Choosing moments to bound the energy of 9H-purine in the Hubbard model

The molecule is C₅H₄N₄, with the SMILES c1ncc2nc[nH]c2n1. Its nine heavy atoms, numbered in that order, have one π orbital each, and the 10 bonds are 1–2–…–9, 1–9 and 4–8. The Hamiltonian is H = −t Σ hᵢⱼ + Σ εᵢnᵢ + U Σ nᵢ↑nᵢ↓, where hᵢⱼ = Σσ (c†ᵢσ cⱼσ + h.c.) hops along a bond. Here t = 1 and U = 4, so energies are in units of t. The site energy εᵢ is −0.5 on nitrogens 2, 5 and 9, −3.5 on nitrogen 7, and 0 elsewhere.

E₀ is the lowest energy of this finite lattice model with 10 π electrons. Which of 10 families of constraints raise a lower bound on it most?

Bounds are rounded outwards (lower ones down, upper ones up), and in the table of candidates, shares between 1.5% and 2% are rounded down. Unless stated otherwise, gaps and percentages come from the printed numbers.

The Hückel levels are −4.0660, −2.1995, −1.6402, −1.2080, −0.7492, 0.6887, 0.9232, 1.2329 and 2.0181, so 10 free electrons close a shell below a gap of 1.4379, at a total of −19.73. With the interaction, the best determinant found, which breaks spin symmetry with |n↑ − n↓| up to 0.76, gives E₀ ≤ −8.8930, and a Lanczos vector of spin 0 over 15,876 determinants gives E₀ ≤ −10.0319. Their difference, 1.1389, serves as the correlation energy.

A ground state makes the matrix ⟨A†B⟩ positive semidefinite for A, B in any list of operators, and has ⟨A†(Σnᵢ − 10)⟩ = 0, so the least ⟨H⟩ under these conditions is a lower bound. The first list has 1, cᵢσ, nᵢ, nᵢ↑nᵢ↓, cᵢ↑cᵢ↓, the spins Sᵢ and their adjoints. Averaging over spin rotations leaves 270 unknown moments, and the bound is −15.5657. No state has the optimal moments found. They make atom 4 empty, single and double with probabilities p₀ = 0.000, p₁ = 1.000 and p₂ = 0.000, for which Cauchy–Schwarz limits √(⟨h₃₄⟩² + ⟨h₄₅⟩² + ⟨h₄₈⟩²) to √(8p₁)(√p₀ + √p₂) = 0.00, yet they have √(1.171² + 0.941² + 1.163²) = 1.90.

At atom 4 the equations of motion are
  [c₄↑, H] = −c₃↑ − c₅↑ − c₈↑ + 4n₄↓c₄↑,
  [n₄↓c₄↑, H] = 4n₄↓c₄↑ − (n₄↓c₃↑ − S⁻₄c₃↓ + c†₃↓c₄↑c₄↓) − (n₄↓c₅↑ − S⁻₄c₅↓ + c†₅↓c₄↑c₄↓) − (n₄↓c₈↑ − S⁻₄c₈↓ + c†₈↓c₄↑c₄↓).
They suggest some of these 10 candidates, each taken together with adjoints, spin-rotated images and i ↔ j:
- Hubbard operators: nᵢ↓cᵢ↑ on the 9 atoms
- singlet pairs: cᵢ↑cⱼ↓ − cᵢ↓cⱼ↑ on the 10 bonds
- triplet pairs: cᵢ↑cⱼ↑ on the 10 bonds
- spin-dressed electrons: Sᶻᵢcⱼ↑ + S⁻ᵢcⱼ↓ on the 10 bonds
- pair-dressed holes: c†ⱼ↓cᵢ↑cᵢ↓ on the 10 bonds
- electron triples: cᵢ↑cᵢ↓cⱼ↑ on the 10 bonds
- spin twists: Sᵢ×Sⱼ on the 10 bonds
- distant pair dressings: c†ₖ↓cᵢ↑cᵢ↓ on the 13 pairs i, k two bonds apart
- distant pairs: cᵢσ cₖσ′ on the 13 pairs i, k two bonds apart
- two-site density matrices: ρ ⪰ 0 on the 10 bonds

Each round tries every candidate left. The table gives the share of the remaining gap that it closes, and the best is kept. A row ends when its family is kept. We stop after six rounds. Figures for sets whose bounds aren't printed use unrounded values.

candidate | round 1 | round 2 | round 3 | round 4 | round 5 | round 6
Hubbard operators | 88%
singlet pairs | 47% | 0% | 0% | 0% | 0.1% | 4%
triplet pairs | 0% | 0% | 0% | 0% | 0% | 0.1%
spin-dressed electrons | 0% | 55%
pair-dressed holes | 51% | 7% | 5% | 4% | 17%
electron triples | 0% | 0% | <0.1% | <0.1% | 0.1% | 5%
spin twists | 0% | 0% | 9%
distant pair dressings | 3% | 3% | 6% | 6%
distant pairs | 1.7% | 0% | 8% | <0.1% | 3% | 8%
two-site density matrices | 38% | 1% | 1% | 1.7% | 3% | 2%

round | added | moments | largest block | seconds for the kept set | E₀ ≥ | gap/correlation energy
1 | Hubbard operators | 378 | 18 | 0.1 | −10.7234 | 61%
2 | spin-dressed electrons | 825 | 38 | 0.6 | −10.3459 | 28%
3 | spin twists | 870 | 38 | 0.7 | −10.3183 | 25%
4 | distant pair dressings | 1844 | 64 | 3.5 | −10.3016 | 24%
5 | pair-dressed holes | 2885 | 84 | 12 | −10.2557 | 20%
6 | distant pairs | 3026 | 84 | 12 | −10.2389 | 18%

The spin-dressed electrons work together with the Hubbard operators: they raise the bound by under 0.001 in round 1, but by 0.3775 in round 2. Once the Hubbard operators are in, the gain from pair-dressed holes falls from 2.795 to 0.045. Leaving one family out of the final set multiplies its gap by 8.3 (Hubbard operators), 2.9 (spin-dressed electrons), 1.00 (spin twists), 1.29 (distant pair dressings), 1.26 (pair-dressed holes) and 1.08 (distant pairs).

Here are some uncertified moments of the optima found, beside the trial state's. Spin correlations are left out where the energy needn't fix them yet.

moment | round 1 | round 2 | round 6 | trial state
⟨n₁⟩ | 0.995 | 0.987 | 0.985 | 0.978
⟨n₂⟩ | 1.071 | 1.063 | 1.063 | 1.060
⟨n₃⟩ | 1.001 | 0.992 | 0.992 | 0.985
⟨n₄⟩ | 1.012 | 1.014 | 1.015 | 1.018
⟨n₅⟩ | 1.073 | 1.091 | 1.095 | 1.100
⟨n₁↑n₁↓⟩ | 0.099 | 0.098 | 0.100 | 0.104
⟨n₂↑n₂↓⟩ | 0.142 | 0.140 | 0.143 | 0.148
⟨n₃↑n₃↓⟩ | 0.094 | 0.098 | 0.103 | 0.106
⟨n₄↑n₄↓⟩ | 0.124 | 0.134 | 0.139 | 0.148
⟨n₅↑n₅↓⟩ | 0.140 | 0.162 | 0.167 | 0.173
⟨h₁₂⟩ | 1.064 | 1.032 | 1.020 | 1.009
⟨h₁₉⟩ | 1.092 | 1.087 | 1.097 | 1.118
⟨h₂₃⟩ | 1.109 | 1.103 | 1.109 | 1.127
⟨h₃₄⟩ | 0.949 | 0.953 | 0.965 | 0.951
⟨h₄₅⟩ | 0.934 | 0.868 | 0.840 | 0.780
⟨S₁·S₂⟩ | – | −0.353 | −0.308 | −0.287
⟨S₁·S₉⟩ | – | −0.381 | −0.350 | −0.348
⟨S₂·S₃⟩ | – | −0.392 | −0.359 | −0.354
⟨S₃·S₄⟩ | – | −0.305 | −0.267 | −0.244

The mean occupations per one-electron orbital, each rounded on its own, are:

level | round 1 | round 2 | round 6 | trial state
−4.0660 | 1.985 | 1.970 | 1.968 | 1.970
−2.1995 | 1.919 | 1.874 | 1.870 | 1.863
−1.6402 | 1.821 | 1.820 | 1.821 | 1.810
−1.2080 | 1.702 | 1.745 | 1.753 | 1.762
−0.7492 | 1.591 | 1.683 | 1.700 | 1.734
0.6887 | 0.404 | 0.346 | 0.325 | 0.291
0.9232 | 0.284 | 0.246 | 0.236 | 0.231
1.2329 | 0.193 | 0.194 | 0.197 | 0.201
2.0181 | 0.101 | 0.122 | 0.130 | 0.137

With the multipliers checked in interval arithmetic, the families kept give −10.2389 ≤ E₀ ≤ −10.0319.